Building the Kantorovich potential of six dipoles on 11 sites of a triangular lattice

A finite lattice model has six dipoles, at most one per site. Along two unit vectors at 60°, the sites are A (0,0), B (1,0), C (2,0), D (3,0), E (0,1), F (1,1), G (3,1), H (0,2), J (1,2), K (2,2), L (2,3):

  A B C D
   E F   G
    H J K
         L

The dipolar pair energy 400/r³ is rounded to w = 400, 77, 50, 22, 15, 10, 9, 5 at squared distances r² = 1, 3, 4, 7, 9, 12, 13, 19. The mean occupations are ρ = A 0.7, B 0.6, C 0.4, D 0.2, E 0.2, F 0.3, G 0.6, H 0.7, J 0.9, K 0.9, L 0.5. A plan is a mixture of configurations (lists of occupied sites) with these means, and V is the least mean repulsion of any plan. No quantum state with these occupations has less.

The pair energies are
    B   C   D   E   F   G   H   J   K   L
A 400  50  15 400  77   9  50  22  10   5
B     400  50 400 400  22  77  50  22   9
C         400  77 400  77  50  77  50  15
D              22  77 400  22  50  77  22
E                 400  15 400  77  22  10
F                      50 400 400  77  22
G                          22  77 400  77
H                             400  50  22
J                                 400  77
K                                     400

Given any potential u on the sites, call a configuration's repulsion minus its sum of u its net energy. If c is the lowest of the 462 net energies, averaging gives V ≥ c + Σ u_i ρ_i. Start from the Hartree potential Σ_{j≠i} w_ij ρ_j, rounded: u = A 438, B 786, C 693, D 609, E 1058, F 1300, G 632, H 735, J 946, K 918, L 519. The lowest is CEFGJL, with c = 1851 − 693 − 1058 − 1300 − 632 − 946 − 519 = −3297, so V ≥ −3297 + 4609.6 = 1312.6.

If every lowest configuration has at most k dipoles in a set S, but ρ(S) > k, raising u on S by δ gains δ(ρ(S) − k), until a fuller configuration ties. Each step scans many sets for an S with a large gain. It lists the configurations that are lowest, then one that ties with them soonest and its present net energy.
1. S = GHJK has ρ = 3.1 but gets 2 from CEFGJL. CEGHJL has 3 there, at 1473 − 693 − 1058 − 632 − 735 − 946 − 519 = −3110, so δ = 187. Now u = (438, 786, 693, 609, 1058, 1300, 819, 922, 1133, 1105, 519), c = −3671, V ≥ 1518.3.
2. S = ABGHJK has ρ = 4.4 but gets at most 3 from CEFGJL, CEGHJL. CEGHJK has 4 there, at 2194 − 693 − 1058 − 819 − 922 − 1133 − 1105 = −3536, so δ = 135. Now u = (573, 921, 693, 609, 1058, 1300, 954, 1057, 1268, 1240, 519), c = −4076, V ≥ 1707.3.
3. S = BCFJKL has ρ = 3.6 but gets 3 from CEGHJK, CEGHJL. BCEGJK has 4 there, at 2166 − 921 − 693 − 1058 − 954 − 1268 − 1240 = −3968, so δ = 108. Now u = (573, 1029, 801, 609, 1058, 1408, 954, 1057, 1376, 1348, 627), c = −4400, V ≥ 1772.1.
4. S = ABCEFHJKL has ρ = 5.2 but gets 5 from BCEGJK, CEGHJK, CEGHJL. BCEJKL has 6 there, at 2086 − 1029 − 801 − 1058 − 1376 − 1348 − 627 = −4153, so δ = 247. Now u = (820, 1276, 1048, 609, 1305, 1655, 954, 1304, 1623, 1595, 874), c = −5635, V ≥ 1821.5.
5. S = ADJ has ρ = 1.8 but gets 1 from BCEGJK, BCEJKL, CEGHJK, CEGHJL. ACGHJK has 2 there, at 1744 − 820 − 1048 − 954 − 1304 − 1623 − 1595 = −5600, so δ = 35. Now u = (855, 1276, 1048, 644, 1305, 1655, 954, 1304, 1658, 1595, 874), c = −5670, V ≥ 1849.5.
6. S = ABFGJKL has ρ = 4.5 but gets at most 4 from ACGHJK, BCEGJK, BCEJKL, CEGHJK, CEGHJL. BEFGJL has 5 there, at 2086 − 1276 − 1305 − 1655 − 954 − 1658 − 874 = −5636, so δ = 34. Now u = (889, 1310, 1048, 644, 1305, 1689, 988, 1304, 1692, 1629, 908), c = −5806, V ≥ 1866.5.
7. S = ABDFHKL has ρ = 3.9 but gets at most 3 from ACGHJK, BCEGJK, BCEJKL, BEFGJL. ABGHJK has 4 there, at 2011 − 889 − 1310 − 988 − 1304 − 1692 − 1629 = −5801, so δ = 5. Now u = (894, 1315, 1048, 649, 1305, 1694, 988, 1309, 1692, 1634, 913), c = −5821, V ≥ 1871.
8. S = AFJKL has ρ = 3.3 but gets 3 from ABGHJK, ACGHJK, BCEJKL, BEFGJL. ACFHKL has 4 there, at 1678 − 894 − 1048 − 1694 − 1309 − 1634 − 913 = −5814, so δ = 7. Now u = (901, 1315, 1048, 649, 1305, 1701, 988, 1309, 1699, 1641, 920), c = −5842, V ≥ 1873.1.
9. S = DFHJ has ρ = 2.1 but gets at most 2 from ABGHJK, ACFHKL, ACGHJK, BCEJKL, BEFGJL. BFGHJL has 3 there, at 2105 − 1315 − 1701 − 988 − 1309 − 1699 − 920 = −5827, so δ = 15. Now u = (901, 1315, 1048, 664, 1305, 1716, 988, 1324, 1714, 1641, 920), c = −5872, V ≥ 1874.6.
10. S = ADFGJKL has ρ = 4.1 but gets 4 from ABGHJK, ACFHKL, ACGHJK, BEFGJL, BFGHJL. ABFGJK has 5 there, at 2416 − 901 − 1315 − 1716 − 988 − 1714 − 1641 = −5859, so δ = 13. Now u = (914, 1315, 1048, 677, 1305, 1729, 1001, 1324, 1727, 1654, 933), c = −5924, V ≥ 1875.9.
11. S = JKL has ρ = 2.3 but gets 2 from ABFGJK, ABGHJK, ACFHKL, ACGHJK, BEFGJL, BFGHJL. ACFJKL has 3 there, at 2082 − 914 − 1048 − 1729 − 1727 − 1654 − 933 = −5923, so δ = 1. Now u = (914, 1315, 1048, 677, 1305, 1729, 1001, 1324, 1728, 1655, 934), c = −5926, V ≥ 1876.2.

The lowest configurations can now be mixed into ρ, and such a plan attains the bound:
probability | configuration | repulsion | sum of u
0.3 | ABGHJK | 2011 | 7937
0.2 | ACGHJK | 1744 | 7670
0.2 | BDEJKL | 1688 | 7614
0.1 | ACFHKL | 1678 | 7604
0.1 | ACFJKL | 2082 | 8008
0.1 | BFGHJL | 2105 | 8031
Hence V = 0.3·2011 + 0.2·1744 + 0.2·1688 + 0.1·1678 + 0.1·2082 + 0.1·2105 = 1876.2, which is 428.58 below the mean field, Σ_{i<j} w_ij ρ_i ρ_j = 2304.78. Relative to that 428.58, the gap was 132% initially, 24% after step 3, 2.3% after step 6, 0.37% after step 9 and 0.070% after step 10.

A state with this density exceeds V by its mean net energy above c. The next configurations are ACHJKL (1 above), ABFGJL (2 above), BEFGJK (5 above), AFGHJL (6 above), ACFGJL (7 above) and ACGHJL (7 above). So any state with this density, quantum or classical, whose repulsion is at most 1876.3 has at least 90% of its probability on the eight lowest ones.